Barta and Temple with polynomials for a linear-plus-quadratic potential in a disc

(a) A particle in the unit disc, with ψ = 0 on the boundary, has H = −∇² + V with V = 30r + 2r² (ħ²/2m = 1). E₀ is its lowest energy with angular momentum ℓ = 1. Enclose E₀.
(b) As in (a), with V = 30r + 4r².

Bounds are rounded outwards (lower ones down, upper ones up), the second level without V is rounded down, and energy variances are rounded up. Gaps and percentages come from the rounded numbers as printed.

(a) Writing ψ = re^(iθ)f(r) makes f a radial function in 4 dimensions, with ∇²f = f″ + 3f′/r and weight r³.

If f > 0 inside, Barta's inequality gives E₀ ≥ inf U, where U = Hf/f.

For f = (1 − r)(1 − 3r/5) = 1 − 8r/5 + 3r²/5, Hf = 24/(5r) − 24/5 + 30r − 46r² + 74r³/5 + 6r⁴/5, and
  r(5 − 3r)(U − 3581/128) = 24 − 17905r/128 + 29943r²/128 − 80r³ − 6r⁴ = (r − 3/8)²[(1 − r)(181/2 + 6r) + 481/6] + 281r²/384 ≥ 0
so E₀ ≥ 3581/128 > 27.97.

Without V the second level of this sector is j² > 49, with j the second zero of the Bessel function of order 1. As
  V = 30r + 2r² ≥ 0
H's second level is E₁ ≥ 49 = ρ. If E₁ ≥ ρ, then (H − E₀)(H − ρ) ≥ 0, so a state of mean energy η < ρ and variance σ² gives Temple's bounds η − σ²/(ρ − η) ≤ E₀ ≤ η.

For f = 1 − r − r²/2 + r³/2, (H − 31)f = 3/r − 27 + 107r/2 − 25r²/2 − 65r³/2 + 14r⁴ + r⁵. Averaging over the normalized measure, ⟨rⁿ⟩ = 4/(n + 4). Then
  ‖f‖² = ⟨1 − 2r + 2r³ − 3r⁴/4 − r⁵/2 + r⁶/4⟩ = 1 − 8/5 + 8/7 − 3/8 − 2/9 + 1/10 = 23/504
  (f, (H − 31)f) = ⟨3/r − 30 + 79r − 51r² − 241r³/4 + 159r⁴/2 − 3r⁵ − 97r⁶/4 + 13r⁷/2 + r⁸/2⟩ = 4 − 30 + 316/5 − 34 − 241/7 + 159/4 − 4/3 − 97/10 + 26/11 + 1/6 = 17/924
  ‖(H − 31)f‖² = ⟨9/r² − 162/r + 1050 − 2964r + 13369r²/4 + 1003r³/2 − 16285r⁴/4 + 4513r⁵/2 + 3253r⁶/4 − 935r⁷ + 131r⁸ + 28r⁹ + r¹⁰⟩ = 18 − 216 + 1050 − 11856/5 + 13369/6 + 2006/7 − 16285/8 + 9026/9 + 3253/10 − 340 + 131/3 + 112/13 + 2/7 = 21941/32760
so η = 31 + (17/924)/(23/504) = 7945/253 and σ² = (21941/32760)/(23/504) − (102/253)² < 14.6. Thus E₀ ≥ 7945/253 − 14.6/(49 − 7945/253) > 30.57.

So 30.57 ≤ E₀ ≤ 31.41, a gap of 5.4% of the kinetic energy (15.5). Numerically (uncertified) E₀ ≈ 31.077. On the same scale the lower bounds 27.97 and 30.57 miss it by 20% and 3.3%, and the upper by 2.1%.

(b) For f = (1 − r)(1 − 3r/5) = 1 − 8r/5 + 3r²/5, Hf = 24/(5r) − 24/5 + 30r − 44r² + 58r³/5 + 12r⁴/5, and
  r(5 − 3r)(U − 113/4) = 24 − 565r/4 + 939r²/4 − 70r³ − 12r⁴ = (r − 3/8)²[(1 − r)(91 + 12r) + 867/16] + 32(r − 85/256)² + 113/2048 ≥ 0
so E₀ ≥ 113/4 = 28.25.

For f = (1 − r)(1 − 5r/4 + r²/2) = 1 − 9r/4 + 7r²/4 − r³/2, Hf = 27/(4r) − 14 + 75r/2 − 127r²/2 + 87r³/2 − 8r⁴ − 2r⁵, and
  r(1 − r)(4 − 5r + 2r²)(U − 260/9) = 27 − 1544r/9 + 410r² − 4106r³/9 + 2086r⁴/9 − 32r⁵ − 8r⁶ = (r − 1/2)²[(1 − r)[(1 − r)[(1 − r)(64 + 8r) + 232/9] + 152/9] + 4/9] + 2(r − 1/3)² ≥ 0
so E₀ ≥ 260/9 > 28.88.

As
  V = 30r + 4r² ≥ 0
H's second level is E₁ ≥ 49 = ρ.

For f = 1 − r − r²/2 + r³/2, (H − 32)f = 3/r − 28 + 109r/2 − 10r² − 35r³ + 13r⁴ + 2r⁵. Averaging over the normalized measure, ⟨rⁿ⟩ = 4/(n + 4). Then
  ‖f‖² = ⟨1 − 2r + 2r³ − 3r⁴/4 − r⁵/2 + r⁶/4⟩ = 1 − 8/5 + 8/7 − 3/8 − 2/9 + 1/10 = 23/504
  (f, (H − 32)f) = ⟨3/r − 31 + 81r − 49r² − 265r³/4 + 321r⁴/4 + 3r⁵/2 − 26r⁶ + 11r⁷/2 + r⁸⟩ = 4 − 31 + 324/5 − 98/3 − 265/7 + 321/8 + 2/3 − 52/5 + 2 + 1/3 = 1/840
  ‖(H − 32)f‖² = ⟨9/r² − 168/r + 1111 − 3112r + 13281r²/4 + 948r³ − 4431r⁴ + 2005r⁵ + 1183r⁶ − 950r⁷ + 29r⁸ + 52r⁹ + 4r¹⁰⟩ = 18 − 224 + 1111 − 12448/5 + 4427/2 + 3792/7 − 4431/2 + 8020/9 + 2366/5 − 3800/11 + 29/3 + 16 + 8/7 = 2704/3465
so η = 32 + (1/840)/(23/504) = 3683/115 and σ² = (2704/3465)/(23/504) − (3/115)² < 17.1. Thus E₀ ≥ 3683/115 − 17.1/(49 − 3683/115) > 31.01.

So 31.01 ≤ E₀ ≤ 32.03, a gap of 6.5% of the kinetic energy (15.6). Numerically (uncertified) E₀ ≈ 31.630. On the same scale the lower bounds 28.25, 28.88 and 31.01 miss it by 22%, 18% and 4.0%, and the upper by 2.6%.